A Delsarte–Yudin test of a Reed–Solomon code of length 3 and dimension 2 over GF(3) with all antipodes as a ground state of −r on S⁵

N = 18 classical particles lie on the unit sphere in ℝ⁶, and r is the chord between two. The energy E sums −r over all 153 pairs, and E₀ is its minimum. The candidate is the values of all polynomials of degree below 2 over GF(3) at 3 fixed points, with each symbol replaced by a vertex of an equilateral triangle centred at 0 and the whole vector normalized, together with their negatives.

Bounds are rounded outwards (lower ones down, upper ones up). Unlike other decimals, differences from a bound (also as percentages) use its printed value.

Words that differ in w places have the inner product 1 − (1/2)w. Any 2 symbols determine a word, so inclusion–exclusion counts its partners as 6 at w = 2, 2 at w = 3. The negatives repeat each count with the opposite sign.

With t = x·y = 1 − r²/2, a pair has f(t) = −(2 − 2t)^(1/2). The zonal polynomials of S⁵ are P₁ = t, P₂ = (6t² − 1)/5, P₃ = (8t³ − 3t)/5, P₄ = (80t⁴ − 48t² + 3)/35, … Decimals are calculated from unrounded values, and then rounded.
t | partners n | f | P₂ | P₃ | P₄
−1 | 1 | −2 | 1 | −1 | 1
−1/2 | 2 | −1.732051 | 1/10 | 1/10 | −4/35
0 | 12 | −1.414214 | −1/5 | 0 | 3/35
1/2 | 2 | −1 | 1/10 | −1/10 | −4/35
So E/N = ½ Σ n f = −12.2173. The candidate's structure factors S_k = 1 + Σ n P_k are S₁ = 0, S₂ = 0, S₃ = 0, S₄ = 18/7, so it's a 3-design. Any configuration's S_k are sums of squares, and for h = Σ c_k P_k,
2E/N = 18c₀ − h(1) + Σ n (f − h) + Σ_(k≥1) c_k S_k.
A bound needs h ≤ f and c₁, c₂, … ≥ 0.

Interpolating f at its own −1, −1/2, −1/2, 0, 0, 1/2, 1/2 gives Newton coefficients −2, 0.5358984, 0.08290377, 0.03374467, 0.0186876, 0.01910415, 0.0231907, and h = −1.380299 + 0.749575 P₁ + 0.1849521 P₂ + 0.08200753 P₃ + 0.03829908 P₄ + 0.01571797 P₅ + 0.004348256 P₆. It proves E₀/N ≥ −12.2700, and misses the candidate by (c₄S₄ + c₆S₆)/2 ≈ 0.0527.

In an ideal 3-design, the 17 partners would have Σt = −1, Σt² = 2, Σt³ = −1. Gauss quadrature puts them at the roots of 11t² + 5t − 1, that is at −0.6048, 0.1503, with weights 4.71, 12.29. Let h touch f nearby. The divided differences of f at −3/5, −3/5, 1/5, 1/5 are
order 0: −1.788854, −1.788854, −1.264911, −1.264911
order 1: 0.559017, 0.6549291, 0.7905694
order 2: 0.1198902, 0.1695503
order 3: 0.06207518
Newton's products expand as
t + 3/5 = 3/5 + P₁
(t + 3/5)² = 79/150 + (6/5) P₁ + (5/6) P₂
(t + 3/5)²(t − 1/5) = 71/750 + (99/200) P₁ + (5/6) P₂ + (5/8) P₃
So h = −1.384426 + 0.7336124 P₁ + 0.1516378 P₂ + 0.03879699 P₃. The slack f − h = (t + 3/5)²(t − 1/5)² f⁽⁴⁾(ξ)/24 is nonnegative, like every derivative of f. Hence E₀/N ≥ (18c₀ − h(1))/2 ≈ (18 × (−1.384426) − (−0.46038))/2, and
−12.2297 ≤ E₀/N ≤ −12.2173.

These bounds differ by 0.0124, which is 2.5% of the 0.490 saved over random positions. Of the slack, 21.1% comes from t = −1, 1.1% from t = −1/2, 26.3% from t = 0 and 51.5% from t = 1/2. The candidate is not a ground state: numerical descent reaches a verified E/N ≤ −12.2261, which is below the candidate's E/N by 0.00880, or 71% of the gap. So −12.2297 ≤ E₀/N ≤ −12.2261.

Lower degrees give −12.37 (degree 1, contacts at −0.059) and −12.252 (degree 2, contacts at −1, 0.063).